Spin conditions in density-matrix bounds: H₃SiAl, (6e, 7o)

The model geometry, chosen for the triplet, is Cs, with these bond lengths in Å: Al–Si 2.47; Si–H1 1.50; Si–H2, Si–H3 1.49. Angles: H1–Si–H2 109°, H2–Si–H3 108°, H1–Si–Al 102°. H is the Coulomb Hamiltonian of 6 electrons in the 7 natural orbitals of a CASSCF/cc-pVDZ solution, averaged equally over ³A″ and ¹A′, with 12 inner orbitals (9 a′, 3 a″) kept full. This finite model is defined by its integrals in double precision, and its lower bounds say nothing about the continuum.

Orbitals (Cs labels; main atomic weights):
1 (a′): σ(Si–H1); H1 1s 47%, Si 3p 30%
2 (a′): σ(Al–Si); Al 3s 44%, Si 3p 38%
3 (a′): on Al; Al 3s 42%, Al 3p 40%
4 (a″), 5 (a′): Al 3p
6 (a′): σ*(Al–Si, Si–H1); H1 1s 30%, Si 3s 26%, Si 3p 21%
7 (a′): σ*(Al–Si, Si–H1); Si 3p 36%, Al 3p 31%, non-valence 13%

The determinant Φ with occupations |2211000⟩ and unpaired spins up lies at −532.5170 hartree. E is H's lowest triplet eigenvalue, in millihartree (mEh) from there, and −E will be called the correlation energy. How much does each way of imposing the spin tighten the lower bound, and can the bounds order the triplet and the singlet of this H?

Energy bounds are rounded outwards (lower ones down, upper ones up). The gaps and percentages that follow come from the printed numbers.

⟨H⟩ is linear in the one- and two-electron density matrices (the moments), so its minimum under conditions that every state obeys is a lower bound, here certified in interval arithmetic. The minimizing moments are called the optimum. With annihilators a, occupations n = a†a and their total N, ⟨B†B⟩ ≥ 0 for any linear combination B of monomials aa (D), a†a† (Q) or a†a (G). For aaa (T1) or a†aa (T2), the three-electron terms cancel in ⟨B†B + BB†⟩ ≥ 0. T2′ is ⟨B†B + CC†⟩ ≥ 0, where C is of type a†aa and B adds single annihilators to it.

Full CI (294 ³A″ functions) gives a state Ψ with the leading weights |2211000⟩ 0.964, |2111001⟩ 0.0061, |2101200⟩ 0.0053, |0211020⟩ 0.0045, |1111011⟩ 0.0025, |2111010⟩ 0.0024 and occupations 1.980, 1.966, 0.997, 1.000, 0.017, 0.022, 0.019. Ψ proves E ≤ −29.972 and is numerically exact, so a lower bound's gap to that is its own slack. The lowest singlet (¹A′, led by |2220000⟩ 0.922, |2200200⟩ 0.022) is at most −77.613, the lowest quintet (⁵A″, led by |2111100⟩ 0.944, |2101101⟩ 0.018) is at most 166.6 and the lowest septet (⁷A″, led by |1111110⟩ 0.904, |1111101⟩ 0.068) is at most 686.8.

With only ⟨X(N − 6)⟩ = 0, for X = 1 or a†a, every spin is admitted, so the singlet caps the bound at −77.613. ⟨X(S_z − 1)⟩ = 0 admits every S ≥ 1. ⟨S²⟩ = 2 on spin-averaged moments admits mixtures, such as 2/3 singlet and 1/3 quintet (2/3×0 + 1/3×6 = 2). Those trial states give 2/3×(−77.613) + 1/3×166.6 ≈ 3.8, which is above E, so this mixture does no harm. One can also fix ⟨S²⟩ together with any S_z of the triplet. In the top component, S_z = 1, which is Ψ's and has 4 ↑ and 2 ↓ electrons, ⟨S₋S₊⟩ = 2 − 1×2 = 0, so ⟨XS₊⟩ = 0 as well.

Lower bounds on E, with gaps over the correlation energy (– was not run):
imposed | moments | DQG | DQG+T1 | DQG+T1+T2′ | seconds | ⟨S²⟩ at DQG
no spin | 437 | −82.4 (175%) | −79.7 (166%) | −77.7 (159%) | 0.2/0.3/3.1 | 0.03
S², averaged | 437 | −40.99 (37%) | −33.34 (11%) | −30.993 (3.4%) | 0.2/0.5/2.8 | 2.00
S_z = 1 alone | 1,107 | −31.524 (5.2%) | −30.230 (0.86%) | – | 1.5/2.3 | 2.00
S², S_z = 0 | 1,107 | −39.48 (32%) | −32.92 (9.8%) | – | 1.4/2.3 | 2.00
S², S_z = 1, S₊ | 1,107 | −31.465 (5.0%) | −30.217 (0.82%) | −29.983 (0.037%) | 1.7/2.5/18 | 2.00

The top component closes 86% of the averaged DQG gap. In a true triplet, the projection theorem gives that component's n↑, n↓ = n/2 ± 1/2 ⟨s·S⟩ for an orbital with occupation n and spin s. At the DQG optima (uncertified):
orbital | n↑, n↓ in Ψ | top component | averaged n | averaged ⟨s·S⟩ | implied n↑, n↓
1 | 0.990, 0.989 | 0.989, 0.988 | 1.970 | 0.019 | 0.995, 0.976
2 | 0.990, 0.975 | 0.989, 0.973 | 1.931 | 0.031 | 0.981, 0.950
3 | 0.986, 0.010 | 0.985, 0.012 | 1.068 | 0.931 | 1.000, 0.069
4 | 0.999, 0.001 | 0.996, 0.002 | 0.914 | 0.951 | 0.933, −0.019
5 | 0.009, 0.009 | 0.013, 0.009 | 0.059 | 0.039 | 0.049, 0.010
6 | 0.012, 0.009 | 0.012, 0.009 | 0.029 | 0.013 | 0.021, 0.008
7 | 0.013, 0.006 | 0.014, 0.006 | 0.030 | 0.016 | 0.023, 0.007
No triplet has n₄↓ = −0.019.

Even in the top component, the DQG optimum violates T1, for example on orbitals 4, 5 [Al 3p]. For B = a₅↑a₄↓a₄↑ (braces are anticommutators), {B†, B} = n₄↑n₄↓n₅↑ + (1−n₄↑)(1−n₄↓)(1−n₅↑) = 1 − n₄↑ − n₄↓ − n₅↑ + n₄↑n₄↓ + n₄↑n₅↑ + n₄↓n₅↑ has the rounded mean 0.0000 in Ψ, but −0.0011 in that optimum. Alone, this inequality gives E ≥ −31.426, closing 2.6% of the gap.

There too, the DQG optimum violates T2, for example on orbitals 2 [σ(Al–Si)], 3 [on Al] and 4, 5 [Al 3p]. Take B₁ = a†₅↓a₄↑a₂↑, B₂ = a†₅↓a₄↑a₃↑ and B₃ = a†₂↓a₅↑a₄↑.
rounded mean of | Ψ | DQG
{B₁†, B₁} = n₂↑n₄↑(1−n₅↓) + (1−n₂↑)(1−n₄↑)n₅↓ = n₅↓ + n₂↑n₄↑ − n₂↑n₅↓ − n₄↑n₅↓ | 0.9827 | 0.9818
{B₂†, B₂} = n₃↑n₄↑(1−n₅↓) + (1−n₃↑)(1−n₄↑)n₅↓ | 0.9823 | 0.9809
{B₃†, B₃} = (1−n₂↓)n₄↑n₅↑ + n₂↓(1−n₄↑)(1−n₅↑) | 0.0079 | 0.0068
{B₁†, B₂} = [n₄↑(1−n₅↓) − (1−n₄↑)n₅↓]a†₂↑a₃↑ = (n₄↑ − n₅↓)a†₂↑a₃↑ | 0.0048 | 0.0057
{B₁†, B₃} = [n₄↑ + (1−n₄↑)]a†₂↑a†₂↓a₅↓a₅↑ = a†₂↑a†₂↓a₅↓a₅↑ | −0.0453 | −0.0500
{B₂†, B₃} = −[n₄↑ + (1−n₄↑)]a†₂↓a†₃↑a₅↓a₅↑ = −a†₂↓a†₃↑a₅↓a₅↑ | −0.0722 | −0.0706
For B = B₁ + B₂ + 15B₃, the last column gives ⟨B†B + BB†⟩ = 0.9818 + 0.9809 + 225×0.0068 + 2×0.0057 − 30×0.0500 − 30×0.0706 = −0.1139, against 0.2271 in Ψ. Alone, this 3×3 block gives E ≥ −31.458, closing 0.5% of the gap.

With averaged moments, the DQG optimum violates T1, for example on orbitals 2 [σ(Al–Si)] and 4, 5 [Al 3p]. Take B₁ = a₅↑a₄↑a₂↓ and B₂ = a₅↑a₄↓a₂↑.
rounded mean of | averaged Ψ | DQG
{B₁†, B₁} = n₂↓n₄↑n₅↑ + (1−n₂↓)(1−n₄↑)(1−n₅↑) = 1 − n₂↓ − n₄↑ − n₅↑ + n₂↓n₄↑ + n₂↓n₅↑ + n₄↑n₅↑ | 0.006 | 0.003
{B₂†, B₂} = n₂↑n₄↓n₅↑ + (1−n₂↑)(1−n₄↓)(1−n₅↑) | 0.006 | −0.001
{B₁†, B₂} = [n₅↑ + (1−n₅↑)]a†₂↓a†₄↑a₄↓a₂↑ = a†₂↓a†₄↑a₄↓a₂↑ | 0.003 | 0.009
The last column's −0.001 for B₂ is already impossible, and the cross term makes it worse. For B = B₁ − B₂, ⟨B†B + BB†⟩ = 0.003 − 0.001 − 2×0.009 = −0.016, against 0.006 in the averaged Ψ.

The singlet is bounded with averaged moments and ⟨S²⟩ = 0. With the top component's bounds and the two trial energies, that encloses its height above the triplet.
conditions | singlet ≥ | at least | at most
DQG | −81.96 | −81.96 − (−29.972) = −51.988 | −77.613 − (−31.465) = −46.148
DQG+T1 | −79.144 | −79.144 − (−29.972) = −49.172 | −77.613 − (−30.217) = −47.396
DQG+T1+T2′ | −77.659 | −77.659 − (−29.972) = −47.687 | −77.613 − (−29.983) = −47.630
DQG proves that the singlet is the lower of the two in these orbitals, and the last rung pins the splitting to a width of 0.057, or 0.12% of the trial energies' difference.